Bounding H² instead of H: eight Majorana fermions with six couplings

The γᵢ are Hermitian, with γᵢγⱼ + γⱼγᵢ = 2δᵢⱼ, and act on 16 states, of both fermion parities. A string is a Hermitian product such as iγ₁γ₂, and squares to 1. Enclose the lowest eigenvalue E₀ of
  (a) H = −γ₁γ₃γ₄γ₈ − 2γ₁γ₄γ₅γ₆ + 2γ₁γ₆γ₇γ₈ + 2γ₂γ₃γ₄γ₈ + γ₂γ₃γ₆γ₇ − γ₂γ₄γ₅γ₇
  (b) H = −γ₁γ₃γ₄γ₈ + γ₁γ₄γ₅γ₆ − γ₁γ₆γ₇γ₈ + γ₂γ₃γ₄γ₈ + γ₂γ₃γ₆γ₇ − γ₂γ₄γ₅γ₇
  (c) H = −3γ₁γ₃γ₄γ₈ − 2γ₁γ₄γ₅γ₆ − 4γ₁γ₆γ₇γ₈ − 4γ₂γ₃γ₄γ₈ − 3γ₂γ₃γ₆γ₇ + 4γ₂γ₄γ₅γ₇

Bounds are rounded outwards (lower ones down, upper ones up). Percentages come from the rounded numbers as printed.

(a) A sum Σ aP of mutually anticommuting strings squares to Σ a², so it is at least −√(Σ a²). Splitting the terms into such groups,
  −2γ₁γ₄γ₅γ₆ + γ₂γ₃γ₆γ₇ ≥ −√(4 + 1) = −√5
  −γ₂γ₄γ₅γ₇ − γ₁γ₃γ₄γ₈ ≥ −√(1 + 1) = −√2
  2γ₂γ₃γ₄γ₈ + 2γ₁γ₆γ₇γ₈ ≥ −√(4 + 4) = −2√2
and E₀ ≥ −3√2 − √5 ≥ −6.4788.

In H², only commuting pairs leave cross terms:
  2(−γ₁γ₃γ₄γ₈)(−2γ₁γ₄γ₅γ₆) = 4γ₃γ₅γ₆γ₈
  2(−γ₁γ₃γ₄γ₈)(2γ₁γ₆γ₇γ₈) = 4γ₃γ₄γ₆γ₇
  2(−2γ₁γ₄γ₅γ₆)(2γ₁γ₆γ₇γ₈) = 8γ₄γ₅γ₇γ₈
  2(−2γ₁γ₄γ₅γ₆)(−γ₂γ₄γ₅γ₇) = 4γ₁γ₂γ₆γ₇
  2(2γ₁γ₆γ₇γ₈)(γ₂γ₃γ₆γ₇) = −4γ₁γ₂γ₃γ₈
  2(2γ₂γ₃γ₄γ₈)(γ₂γ₃γ₆γ₇) = −4γ₄γ₆γ₇γ₈
  2(2γ₂γ₃γ₄γ₈)(−γ₂γ₄γ₅γ₇) = −4γ₃γ₅γ₇γ₈
  2(γ₂γ₃γ₆γ₇)(−γ₂γ₄γ₅γ₇) = 2γ₃γ₄γ₅γ₆
So H² = 15 + 4γ₃γ₅γ₆γ₈ + 4γ₃γ₄γ₆γ₇ + 8γ₄γ₅γ₇γ₈ + 4γ₁γ₂γ₆γ₇ − 4γ₁γ₂γ₃γ₈ − 4γ₄γ₆γ₇γ₈ − 4γ₃γ₅γ₇γ₈ + 2γ₃γ₄γ₅γ₆.

Grouping again,
  2γ₃γ₄γ₅γ₆ + 4γ₃γ₄γ₆γ₇ ≤ √(4 + 16) = 2√5
  4γ₁γ₂γ₆γ₇ + 4γ₃γ₅γ₆γ₈ − 4γ₃γ₅γ₇γ₈ ≤ √(16 + 16 + 16) = 4√3
  −4γ₁γ₂γ₃γ₈ + 8γ₄γ₅γ₇γ₈ − 4γ₄γ₆γ₇γ₈ ≤ √(16 + 64 + 16) = 4√6
Thus H² ≤ 15 + 4√3 + 2√5 + 4√6 and E₀ ≥ −6.0166.

For an upper bound, start from the uniform mixture with γ₁γ₄γ₅γ₆ = γ₁γ₃γ₄γ₈ = 1, γ₁γ₆γ₇γ₈ = −1. With c = cos θ and s = sin θ, U = exp(iθG/2) has U†PU = cP + i·sPG if P anticommutes with G. Apply U in turn for
  G = iγ₁γ₂, c₁ = 12/13, s₁ = −5/13
  G = iγ₁γ₂γ₃γ₅γ₇γ₈, c₂ = 24/25, s₂ = 7/25
  G = iγ₁γ₂γ₃γ₄γ₅γ₇, c₃ = 24/25, s₃ = −7/25
Only products of the fixed strings have nonzero means in the starting state, so ⟨γ₁γ₃γ₄γ₈⟩ = c₁c₂c₃ = 6912/8125, ⟨γ₁γ₄γ₅γ₆⟩ = c₁c₃ = 288/325, ⟨γ₁γ₆γ₇γ₈⟩ = −c₁c₂ = −288/325, ⟨γ₂γ₃γ₄γ₈⟩ = s₁c₂c₃ = −576/1625, ⟨γ₂γ₃γ₆γ₇⟩ = c₁s₃ = −84/325, ⟨γ₂γ₄γ₅γ₇⟩ = c₁s₂ = 84/325. This gives ⟨H⟩ = −6912/8125 − 2·(288/325) + 2·(−288/325) + 2·(−576/1625) − 84/325 − 84/325 ≤ −5.6211.

Hence −6.0166 ≤ E₀ ≤ −5.6211, a gap of 7.0% of the trial energy's depth below the spectrum's mean (at 0). Numerically (uncertified) E₀ ≈ −5.8457, so the upper bound has 57% of the slack.

(b) Grouping the terms,
  γ₁γ₄γ₅γ₆ + γ₂γ₃γ₆γ₇ ≥ −√(1 + 1) = −√2
  −γ₂γ₄γ₅γ₇ − γ₁γ₃γ₄γ₈ ≥ −√(1 + 1) = −√2
  γ₂γ₃γ₄γ₈ − γ₁γ₆γ₇γ₈ ≥ −√(1 + 1) = −√2
and E₀ ≥ −3√2 ≥ −4.2427.

The cross terms are
  2(−γ₁γ₃γ₄γ₈)(γ₁γ₄γ₅γ₆) = −2γ₃γ₅γ₆γ₈
  2(−γ₁γ₃γ₄γ₈)(−γ₁γ₆γ₇γ₈) = −2γ₃γ₄γ₆γ₇
  2(γ₁γ₄γ₅γ₆)(−γ₁γ₆γ₇γ₈) = 2γ₄γ₅γ₇γ₈
  2(γ₁γ₄γ₅γ₆)(−γ₂γ₄γ₅γ₇) = −2γ₁γ₂γ₆γ₇
  2(−γ₁γ₆γ₇γ₈)(γ₂γ₃γ₆γ₇) = 2γ₁γ₂γ₃γ₈
  2(γ₂γ₃γ₄γ₈)(γ₂γ₃γ₆γ₇) = −2γ₄γ₆γ₇γ₈
  2(γ₂γ₃γ₄γ₈)(−γ₂γ₄γ₅γ₇) = −2γ₃γ₅γ₇γ₈
  2(γ₂γ₃γ₆γ₇)(−γ₂γ₄γ₅γ₇) = 2γ₃γ₄γ₅γ₆
So H² = 6 − 2γ₃γ₅γ₆γ₈ − 2γ₃γ₄γ₆γ₇ + 2γ₄γ₅γ₇γ₈ − 2γ₁γ₂γ₆γ₇ + 2γ₁γ₂γ₃γ₈ − 2γ₄γ₆γ₇γ₈ − 2γ₃γ₅γ₇γ₈ + 2γ₃γ₄γ₅γ₆.

Grouping again,
  2γ₃γ₄γ₅γ₆ − 2γ₁γ₂γ₆γ₇ − 2γ₃γ₅γ₆γ₈ ≤ √(4 + 4 + 4) = 2√3
  −2γ₃γ₄γ₆γ₇ + 2γ₁γ₂γ₃γ₈ − 2γ₄γ₆γ₇γ₈ ≤ √(4 + 4 + 4) = 2√3
  −2γ₃γ₅γ₇γ₈ + 2γ₄γ₅γ₇γ₈ ≤ √(4 + 4) = 2√2
Thus H² ≤ 6 + 2√2 + 4√3 and E₀ ≥ −3.9695.

For an upper bound, start from the uniform mixture with γ₁γ₄γ₅γ₆ = −1, γ₁γ₃γ₄γ₈ = γ₁γ₆γ₇γ₈ = 1. Apply U in turn for
  G = iγ₁γ₂γ₃γ₅γ₇γ₈, c₁ = 15/17, s₁ = 8/17
  G = iγ₁γ₂γ₃γ₄γ₅γ₇, c₂ = 15/17, s₂ = 8/17
  G = iγ₁γ₂γ₃γ₄γ₆γ₇, c₃ = 24/25, s₃ = 7/25
Then ⟨γ₁γ₃γ₄γ₈⟩ = c₁c₂c₃ = 216/289, ⟨γ₁γ₄γ₅γ₆⟩ = −c₂c₃ = −72/85, ⟨γ₁γ₆γ₇γ₈⟩ = c₁c₃ = 72/85, ⟨γ₂γ₃γ₄γ₈⟩ = −c₁s₃ = −21/85, ⟨γ₂γ₃γ₆γ₇⟩ = −s₂ = −8/17, ⟨γ₂γ₄γ₅γ₇⟩ = s₁c₃ = 192/425. This gives ⟨H⟩ = −216/289 − 72/85 − 72/85 − 21/85 − 8/17 − 192/425 ≤ −3.6109.

Hence −3.9695 ≤ E₀ ≤ −3.6109, a gap of 9.9% of the trial energy's depth below the spectrum's mean (at 0). Numerically E₀ ≈ −3.8315, so the upper bound has 62% of the slack.

(c) Grouping the terms,
  −2γ₁γ₄γ₅γ₆ − 3γ₂γ₃γ₆γ₇ ≥ −√(4 + 9) = −√13
  4γ₂γ₄γ₅γ₇ − 3γ₁γ₃γ₄γ₈ ≥ −√(16 + 9) = −5
  −4γ₂γ₃γ₄γ₈ − 4γ₁γ₆γ₇γ₈ ≥ −√(16 + 16) = −4√2
and E₀ ≥ −5 − 4√2 − √13 ≥ −14.2625.

The cross terms are
  2(−3γ₁γ₃γ₄γ₈)(−2γ₁γ₄γ₅γ₆) = 12γ₃γ₅γ₆γ₈
  2(−3γ₁γ₃γ₄γ₈)(−4γ₁γ₆γ₇γ₈) = −24γ₃γ₄γ₆γ₇
  2(−2γ₁γ₄γ₅γ₆)(−4γ₁γ₆γ₇γ₈) = −16γ₄γ₅γ₇γ₈
  2(−2γ₁γ₄γ₅γ₆)(4γ₂γ₄γ₅γ₇) = −16γ₁γ₂γ₆γ₇
  2(−4γ₁γ₆γ₇γ₈)(−3γ₂γ₃γ₆γ₇) = −24γ₁γ₂γ₃γ₈
  2(−4γ₂γ₃γ₄γ₈)(−3γ₂γ₃γ₆γ₇) = −24γ₄γ₆γ₇γ₈
  2(−4γ₂γ₃γ₄γ₈)(4γ₂γ₄γ₅γ₇) = −32γ₃γ₅γ₇γ₈
  2(−3γ₂γ₃γ₆γ₇)(4γ₂γ₄γ₅γ₇) = 24γ₃γ₄γ₅γ₆
So H² = 70 + 12γ₃γ₅γ₆γ₈ − 24γ₃γ₄γ₆γ₇ − 16γ₄γ₅γ₇γ₈ − 16γ₁γ₂γ₆γ₇ − 24γ₁γ₂γ₃γ₈ − 24γ₄γ₆γ₇γ₈ − 32γ₃γ₅γ₇γ₈ + 24γ₃γ₄γ₅γ₆.

Grouping again,
  24γ₃γ₄γ₅γ₆ + 12γ₃γ₅γ₆γ₈ ≤ √(576 + 144) = 12√5
  −16γ₁γ₂γ₆γ₇ − 32γ₃γ₅γ₇γ₈ − 16γ₄γ₅γ₇γ₈ ≤ √(256 + 1024 + 256) = 16√6
  −24γ₃γ₄γ₆γ₇ − 24γ₁γ₂γ₃γ₈ − 24γ₄γ₆γ₇γ₈ ≤ √(576 + 576 + 576) = 24√3
Thus H² ≤ 70 + 24√3 + 12√5 + 16√6 and E₀ ≥ −13.3265.

For an upper bound, start from the uniform mixture with γ₂γ₄γ₅γ₇ = −1, γ₂γ₃γ₆γ₇ = γ₂γ₃γ₄γ₈ = 1. Apply U in turn for
  G = iγ₁γ₂γ₃γ₄γ₆γ₇, c₁ = 15/17, s₁ = 8/17
  G = iγ₁γ₂γ₄γ₆γ₇γ₈, c₂ = 24/25, s₂ = 7/25
  G = iγ₁γ₂γ₃γ₄γ₅γ₇, c₃ = 24/25, s₃ = −7/25
Then ⟨γ₁γ₃γ₄γ₈⟩ = s₂c₃ = 168/625, ⟨γ₁γ₄γ₅γ₆⟩ = −c₂s₃ = 168/625, ⟨γ₁γ₆γ₇γ₈⟩ = s₁ = 8/17, ⟨γ₂γ₃γ₄γ₈⟩ = c₁c₂c₃ = 1728/2125, ⟨γ₂γ₃γ₆γ₇⟩ = c₂c₃ = 576/625, ⟨γ₂γ₄γ₅γ₇⟩ = −c₁c₂ = −72/85. This gives ⟨H⟩ = −3·(168/625) − 2·(168/625) − 4·(8/17) − 4·(1728/2125) − 3·(576/625) + 4·(−72/85) ≤ −12.6320.

Hence −13.3265 ≤ E₀ ≤ −12.6320, a gap of 5.5% of the trial energy's depth below the spectrum's mean (at 0). Numerically E₀ ≈ −12.9644, so the lower bound has 52% of the slack.